The fourth D level of three bosons on a centre of charge 18, by projecting the repulsion

Three identical spinless bosons of unit mass and charge −1 move around a fixed charge Z = 18. In the continuum and in atomic units, H = Σᵢ(pᵢ²/2 − 18/rᵢ) + Σᵢ<ⱼ 1/rᵢⱼ. The sector D has L = 2 and even parity, with multiplets at E₁ ≤ E₂ ≤ …. Enclose E₄.

Bounds and ranges are rounded outwards (lower ends down, upper ends up), with levels without repulsion and the blocks' levels rounded down. The shares kept and each step's gap come from the printed numbers.

Without repulsion the orbitals lie at −162/n², and D begins with 1s²3d at −342; 1s²4d at −334.125; 1s²5d at −330.48; 1s²6d at −328.5; 1s²7d at −327.307. So E₄ ≥ −328.5. As Z → ∞ the fourth level becomes 1s²6d. The hydrogenic Slater integrals of 1s²6d, in units of Z, are F⁰ = 5/8 for 1s²; F⁰ = 0.02776, G² = 2.212×10⁻⁴ for 1s6d.

For a projector P on pair functions, Cauchy–Schwarz gives 1/r₁₂ ≥ P(P r₁₂ P)⁻¹P (Bazley). With a single function this replaces ⟨1/r₁₂⟩ by 1/⟨r₁₂⟩. At Z = 18 the three pairs of 1s²6d D are:
pair | number | ⟨1/r₁₂⟩ | ⟨r₁₂⟩ | share kept
1s² S | 1 | F⁰ = 11.25 | 0.1215 | 73%
1s6d D | 2 | F⁰ + G²/5 = 0.5005 | 2.835 | 70%
Summed over pairs, that keeps 8.94 of a repulsion of 12.3.

Let P cover all pairs from 1s, 3d–6d, so that a boson outside this set feels no repulsion. Lower all omitted orbitals of each l to the first of them, written for instance ≥7d (Fox). This comparison Hamiltonian splits into blocks. The inner block, with all three in the set, has 74 states, starting at −330.198, −323.935, −321.026 and −319.452. The others have infinitely degenerate levels. Here are the lowest few, one for each symmetry of the core, which is named by its largest component:
1s² S + ≥7d: −315.772 − 162/49 ≥ −319.079
1s + ≥2p, ≥2p: −162.000 − 162/4 − 162/4 ≥ −243.000
No such block undercuts −319.452, so E₄ ≥ −319.452.

Next we add hydrogenic shells or compact orbitals r^(l+j) exp(−36r), j = 0, 1, …, whose one-boson levels are also replaced by lower bounds. Compact (1,1) means one s and one p in all. At each step E₄ lies above the lesser of the two block columns, and below full CI in the same orbitals, all verified in interval arithmetic. Gaps are relative to 12.063, the best CI energy's rise above −328.5, and times leave out the integrals and the other moves.
step | added | states | inner block's fourth level | lowest other block | CI | gap | seconds | other moves tried, and their gaps
1 | 1s, 3d–6d | 74 | −319.452 | S + ≥7d at −319.079 | −315.983 | 29% | 0.1 | –
2 | compact (1,1) | 102 | −317.404 | S + ≥7d at −317.031 | −316.049 | 11% | 0.06 | 7d: 26%
3 | compact (2,2,1) | 234 | −316.976 | S + ≥7d at −316.604 | −316.116 | 7.1% | 0.1 | 7d: 8.9%
4 | 7d | 346 | −316.946 | S + ≥8d at −315.829 | −316.373 | 4.8% | 0.2 | compact (3,3,2,1): 5.9%; 4f: 7.1%
5 | compact (3,3,2,1) | 719 | −316.821 | S + ≥8d at −315.707 | −316.392 | 3.6% | 0.2 | 8d: 4.5%; 4f: 4.8%
6 | compact (5,4,3,2) | 1454 | −316.757 | S + ≥8d at −315.648 | −316.399 | 3.0% | 0.2 | 8d: 3.3%; 4f: 3.6%
7 | compact (7,6,5,4,3) | 5254 | −316.678 | S + ≥8d at −315.584 | −316.407 | 2.2% | 1 | 8d: 2.7%; 4f: 3.0%
8 | 8d | 5979 | −316.663 | S + ≥9d at −315.052 | −316.426 | 2.0% | 1.1 | 4f: 2.2%
9 | 9d | 6777 | −316.656 | S + ≥10d at −314.672 | −316.433 | 1.8% | 0.9 | 4f: 2.0%
10 | 10d | 7653 | −316.651 | S + ≥11d at −314.391 | −316.437 | 1.8% | 1.5 | 4f: 1.8%
Thus −316.651 ≤ E₄ ≤ −316.437, from step 10.

These diagnostics are uncertified, and use unrounded values. The last CI state's repulsion of 11.8 comes mainly from the pair symmetries below. The fourth column is the share that the projection misses in each step's own CI state. The last is how far the fourth inner level, whichever state that then is, falls if this symmetry's repulsion is dropped.
symmetry | pairs | repulsion | missed at steps 1–10 | fall
S | 1.00 | 10.9 | 27%, 6.6%, 3.3%, 3.3%, 2.4%, 1.9%, 1.3%, 1.3%, 1.3%, 1.3% | 10.9
D | 2.00 | 0.911 | 32%, 32%, 29%, 12%, 9.5%, 7.1%, 3.6%, 2.7%, 2.3%, 2.1% | 0.901
In all 0.16 is missed, 88% of it in S pairs, against a last gap of 0.214. Traces aside, the CI state (in brackets, the inner block's) has 2.000 (2.000) s and 1.000 (1.000) d bosons, and in unscreened orbitals it includes 78% (85%) 1s²6d, 15% (8.7%) 1s²7d, 4.9% (3.9%) 1s²5d and 1.1% (0.56%) 1s²8d.

The D continuum starts at the lowest S level of two bosons, which a separate calculation puts in [−312.91, −312.90]. So E₄ is bound by 3.52 to 3.76. Step 10's other eigenvalues put E₁ in [−327.324, −327.113], E₂ in [−321.099, −320.885] and E₃ in [−318.218, −318.002]. With the inner block's next level in place of its fourth, the lower bound on E₅ first clears −316.437 at step 4, with −315.994, and reaches −315.704 at step 10, which proves E₅ − E₄ ≥ 0.733.

Beyond first order, Δ = E₄ + (73/72)Z² − 0.68061Z lies in [−0.402, −0.187]. Projection and CI at other charges give:
Z = 6 (1s, 3d–9d + 25 compact): E₄ in [−32.670, −32.627], Δ in [−0.254, −0.210]
Z = 10 (1s, 3d–8d + 25 compact): E₄ in [−94.884, −94.784], Δ in [−0.302, −0.201]